Quantum free energy of two trapped particles with a quartic bond at T = 1

With ħ and Boltzmann's constant 1, H = (p_x² + p_y²)/2 + V on the whole plane, and V = (1/2)x² + 2y² + (x − y)⁴. Bound F = −T ln Z, where Z = tr e^(−H/T).

Bounds are rounded outwards (lower ones down, upper ones up), and the gaps between them come from the printed numbers, unless stated otherwise.

Expanded, V = x⁴ − 4x³y + 6x²y² − 4xy³ + y⁴ + (1/2)x² + 2y².

Take a Gaussian state centred at 0 with covariances [2/5, 4/25; 4/25, 7/25] in position and [7/5, −1/5; −1/5, 8/5] in momentum. By Wick, ⟨x⁴⟩ = 12/25, ⟨x³y⟩ = 24/125, ⟨x²y²⟩ = 102/625, ⟨xy³⟩ = 84/625, ⟨y⁴⟩ = 147/625, ⟨x²⟩ = 2/5 and ⟨y²⟩ = 7/25, so ⟨H⟩ = 3/2 + 12/25 − 96/125 + 612/625 − 336/625 + 147/625 + 1/5 + 14/25 = 3311/1250. The covariances' product has eigenvalues (n + ½)² = (59 − √511)/125, (59 + √511)/125, and those Bose occupations give the entropy S = Σ[(n + 1)ln(n + 1) − n ln n] ≈ 0.8821. Any state has ⟨H⟩ − TS ≥ F (Gibbs–Bogoliubov), so F ≤ 1.7667.

Oscillator states |n,m⟩ of frequencies 5/2 and 3 have ⟨H⟩ = (6/25)n² + (4/5)nm + (1/6)m² + (209/100)n + (41/15)m + 1327/600, whose lowest values are 2.212, 4.542, 5.112, 7.352, 8.242, 8.345. By Peierls's inequality their Boltzmann factors sum to at most Z, so all those with n, m ≤ 17 together give F ≤ 2.0606.

From below, V = (3/2)x² − 2xy + 3y² − 1/4 + P with P = (x² − 2xy + y² − 1/2)² ≥ 0. Dropping P lowers every level, and leaves a harmonic well with floor −1/4, Hessian [3, −2; −2, 6] and ω² = 2, 7. The floor plus Σ T ln(2 sinh(ω/2T)), about −0.25000 + 0.42856 + 1.24928, gives F ≥ 1.4278.

Golden–Thompson, tr e^(A+B) ≤ tr e^A e^B, puts F above its classical value: Z ≤ (T/2π) ∫e^(−V/T). The first factor is 0.159155, and interval arithmetic puts the integral at most 1.7934, so F ≥ 1.2537.

Jensen's inequality for paths about their centroid (Feynman–Hibbs) smears V with variance 1/(12T) = 1/12 into x⁴ − 4x³y + 6x²y² − 4xy³ + y⁴ + (3/2)x² − 2xy + 3y² + 7/24. The same formula then bounds Z from below, with an integral of at least 1.04957, so F ≤ 1.7895.

Another split, picked for its gap in a larger basis, is V = (11/2)x² − 10xy + 7y² − 25/4 + P with P = (x² − 2xy + y² − 5/2)². Now keep P, and let Π project on the harmonic well's states of few quanta. The levels of ΠHΠ bound F from above. Replacing P by the smaller PΠ(ΠPΠ)⁻¹ΠP (Bazley–Fox) bounds it from below, and changes only finitely many harmonic levels, so the rest sum exactly. Gaps are relative to the estimated mean energy above V's minimum, Δ ≈ 2.61.
quanta | states | F ≥ | F ≤ | gap/Δ | time
1 | 3 | −0.418 | 1.988 | 92% | <0.01 s
2 | 6 | 0.770 | 1.802 | 40% | <0.01 s
4 | 15 | 1.667 | 1.744 | 3.0% | <0.01 s
6 | 28 | 1.7359 | 1.7399 | 0.15% | <0.01 s
8 | 45 | 1.73920 | 1.73940 | 0.0077% | <0.01 s
12 | 91 | 1.7393593 | 1.7393602 | 3.4×10⁻⁵% | 0.03 s
With 28 states the first levels lie in [2.0394, 2.0395], [3.5208, 3.5219], [5.006, 5.008], [5.172, 5.175], [6.495, 6.498], [6.735, 6.738]. With the first split, 45 states would leave an unrounded gap of 0.046% of Δ. That split's harmonic bound beats the first row's lower bound.

These are the bounds on F over a range of temperatures, with each simple method's parameters chosen anew.
T | harmonic: F ≥ | classical: F ≥ | 91 states | Gaussian: F ≤ | Peierls: F ≤ | Hibbs: F ≤
2 | −0.153 | 0.012 | [0.324, 0.326] | 0.387 | 1.063 | 0.338
1 | 1.427 | 1.253 | [1.739, 1.740] | 1.767 | 2.061 | 1.790
1/2 | 1.746 | 1.256 | [2.012, 2.013] | 2.031 | 2.206 | 2.264
1/4 | 1.783 | 0.946 | [2.038, 2.039] | 2.057 | 2.210 | 3.336